Lower bounds from spin-reflection positivity for a 16-site piece of the square lattice in the attractive Hubbard model

The sites, with one orbital each, lie on a square grid:

 1   2   3
 4       5   6   7
 8   9  10  11  12
13  14  15
    16

The 20 nearest-neighbour bonds are 1–2–3, 5–6–7, 8–9–10–11–12, 13–14–15, 1–4, 3–5, 4–8, 5–10, 6–11, 7–12, 8–13, 9–14, 10–15 and 14–16. The Hamiltonian is H = −Σ tᵢⱼhᵢⱼ + U Σ nᵢ↑nᵢ↓, where hᵢⱼ = Σσ (c†ᵢσ cⱼσ + h.c.) hops along a bond. The hopping tᵢⱼ is 0.5 on the diagonals 2–4, 2–5, 3–6, 4–9, 5–9, 5–11, 6–10, 6–12, 7–11, 8–14, 9–13, 9–15, 10–14, 11–15, 13–16 and 15–16, and 1 on the other bonds, with U = −8.

E(N) is the lowest energy of this finite lattice model with N electrons. We certify E(4) and its even neighbours.

Bounds are rounded outwards (lower ones down, upper ones up), unless marked ≈. Differences and percentages come from the printed numbers, and errors marked < are rounded up.

Every multiplet of 4 electrons has a state with two of each spin. Its amplitudes form a 120×120 matrix W, indexed by the up and down occupations a and b. H acts as L(W) = TW + WT + D∘W, where T is the one-body operator for two spinless fermions, ∘ multiplies entries and D(a, b) = −8a·b. So D is minus a Gram matrix.

Replacing a Hermitian W by |W| can't raise that term and changes no other, so some lowest state has W₀ ⪰ 0 (Lieb). If W ≻ 0 and L(W) ⪰ eW, then E(4) tr(W₀W) = tr(W₀L(W)) ≥ e tr(W₀W). This matrix form of Barta's bound needs only 120×120 factorizations for 14,400 amplitudes. The one-electron levels are −3.935, −2.885, −2.086, −1.393, −0.795, −0.753, 0.382, 0.486, 0.649, 0.850, 1.277, 1.442, 1.574, 1.621, 1.755 and 1.812. W = 1 has L(W) = 2T − 16, so the lowest two give e ≈ 2×(−6.820) − 16 = −29.640. The best determinant found gives −18.68619 and a converged Lanczos vector −20.34505. Errors below are measured from the latter, as shares of the correlation energy between the two, 1.65886.

The matrix exp(−βT) is a number-projected BCS state, and multiplying its entries by exp(−gD), a Gutzwiller factor, keeps it positive. With tr W² = 1 and δ = 10⁻⁷ added to the diagonal, the largest e and the Rayleigh quotient bracket E(4) (a dash is below −100):

β | g = 0 | g = 0.05 | g = 0.1 | g = 0.2 | g = 0.3
0.1 | [−25.3, −17.9] | [−26.4, −17.4] | [−27.3, −16.9] | [−28.5, −16.4] | [−29.2, −16.2]
0.2 | [−22.4, −19.2] | [−24.0, −18.5] | [−25.3, −17.9] | [−27.4, −16.9] | [−28.6, −16.4]
0.3 | [−26.2, −19.57] | [−22.2, −19.36] | [−23.7, −18.7] | [−26.3, −17.4] | [−27.9, −16.6]
0.5 | [−62, −18.8] | [−25.3, −19.77] | [−21.6, −19.69] | [−24.5, −18.2] | [−26.8, −17.1]
1 | [–, −17.0] | [−40, −18.8] | [−24.6, −19.93] | [−22.8, −19.38] | [−25.3, −17.8]
2 | [–, −16.4] | [−49, −18.2] | [−33, −19.56] | [−27.8, −19.63] | [−27.3, −18.1]

The best lower bound here, at β = 0.5 and g = 0.1, errs by 76%, and the best upper bound, at β = 1 and g = 0.1, by 25%. Lanczos vectors grown from W = 1 needn't be positive, so δ is tuned for their lower bounds.

steps | least eigenvalue of W | δ | E(4) ≥ | error | E(4) ≤ | error
4 | 0.02 | 0.03 | −21.76 | 85% | −19.774 | 34%
8 | −0.01 | 0.1 | −23.62 | 197% | −20.253 | 5.5%
12 | −4×10⁻⁴ | 0.03 | −23.42 | 185% | −20.3363 | 0.53%
16 | −5×10⁻⁴ | 0.003 | −21.17 | 50% | −20.34441 | 0.039%
24 | 3×10⁻⁴ | 3×10⁻⁴ | −20.45 | 6.3% | −20.34504 | 0.00060%
32 | 3×10⁻⁴ | 10⁻⁵ | −20.3482 | 0.19% | −20.34505 | <0.0007%

After 82 Lanczos steps, W's eigenvalues begin 0.708, 0.281, 0.272, 0.250 and 0.209. With δ = 10⁻⁹ it proves −20.34506 ≤ E(4) ≤ −20.34505, in 0.1 s. Other sectors go the same way.

N | size of W | free electrons | E(N) ≥ | E(N) ≤ | E(N) − E(N − 2)
2 | 16 | −7.870 | −10.5194 | −10.5193 | –
4 | 120 | −13.640 | −20.3451 | −20.3450 | [−9.8258, −9.8256]
6 | 560 | −17.812 | −29.4249 | −29.4248 | [−9.0799, −9.0797]

So at N = 4 the next pair costs 0.7457 to 0.7461 more than the last, against 1.598 for free electrons.